The hyperfine ground state of a trapped electron with 48 nuclei

A spin 1/2, S₁, has H = Σ A S₁·I (model values, MHz) with 12 × ³⁵Cl (I = 3/2, A = 24), 12 × ¹⁹F (I = 1/2, A = 20) and 24 × ²³Na (I = 3/2, A = 5). Bound the lowest energy E₀.

Bounds are rounded outwards (lower ones down, upper ones up), term by term in the sums for δ. Errors come from the printed bounds.

E₀ is at least the sum of the minima of H's parts, and for spins a ≤ b a dot product lies between −a(b+1) and ab. Nucleus by nucleus, E₀ ≥ −12×24×(1/2)×(3/2 + 1) − 12×20×(1/2)×(1/2 + 1) − 24×5×(1/2)×(3/2 + 1) = −690.

Call the groups' total spins S₂ to S₄. A star of bonds has no sign problem, so by Perron–Frobenius the ground state has each at its largest size, K = 12×3/2 = 18 for S₂, 12×1/2 = 6 for S₃ and 24×3/2 = 36 for S₄. Lieb–Mattis gives its total spin, S = |18 + 6 + 36 − 1/2| = 119/2. The collinear state gives E₀ ≤ −(1/2)×(24×18 + 20×6 + 5×36) = −366, and group by group E₀ ≥ −24×(1/2)×(18 + 1) − 20×(1/2)×(6 + 1) − 5×(1/2)×(36 + 1) = −390.5.

Slice the couplings into nested layers, each with one coupling to a sum of spins S(…):
  4 S₁·S₂ ≥ −4×(1/2)×(18 + 1) = −38
  15 S₁·S(2,3) ≥ −15×(1/2)×(24 + 1) = −187.5
  5 S₁·S(2,3,4) ≥ −5×(1/2)×(60 + 1) = −152.5
So E₀ ≥ −378.

For spin 1/2 and A > 0 the ground state has every group up and the central spin down, mixed with single flip-flops. Its energy is −ΣAK/2 − δ, where the secular equation reads δ = Σ A²K/(2ΣAK + 2δ − A). Here 2ΣAK = 1464 and A²K = 24²×18 = 10368, 20²×6 = 2400, 5²×36 = 900. The right side falls with δ, so upper and lower bounds alternate, starting from half the largest A:
  δ ≤ 12 gives δ ≥ 10368/1464 + 2400/1468 + 900/1483 ≥ 7.081 + 1.634 + 0.606 = 9.321
  δ ≥ 9.321 gives δ ≤ 10368/1458.642 + 2400/1462.642 + 900/1477.642 ≤ 7.108 + 1.641 + 0.61 = 9.359
So E₀ ≥ −(1464/4 + 9.359) = −375.359, and E₀ ≤ −375.321.

From above, couple spins of sizes a and b to c (a ⊗ b → c), step by step. In a coupled state Sᵢ acts as gᵢS(X) (projection theorem), with g = 1 at first. Joining X to Y adds the energy G times the product S(X)·S(Y), where G = Σ A gᵢgⱼ over the bonds between them:
  Align S(2,3) to 24: g = 1/4 for spin 6 and 3/4 for spin 18.
  S₁ with S(2,3), 1/2 ⊗ 24 → 47/2: product (575.75 − 0.75 − 600)/2 = −12.5, G = 24×(3/4) + 20×(1/4) = 23, energy −287.5; g scales by (0.75 − 12.5)/575.75 = −1/49 and 50/49.
  S(1,2,3) with S₄, 47/2 ⊗ 36 → 119/2: product (3599.75 − 575.75 − 1332)/2 = 846, G = 5×(−1/49) = −5/49, energy −4230/49.
So E₀ ≤ −287.5 − 4230/49 = −36635/98, with S = 119/2.

Diagonalizing 4 states certifies −375.3575 ≤ E₀ ≤ −375.3574 MHz. Measured from the upper end, and relative to the 9.3574 that it gains below the collinear state, the errors are 3363% for nuclei, 162% for groups, 28% for layers, 0.017% for δ's lower bound on E₀ and 16% for the coupled state. At total Sᶻ = 119/2, ⟨Sᶻ⟩ ≈ −0.487 for S₁, 17.990 for S₂, 5.998 for S₃ and 35.999 for S₄.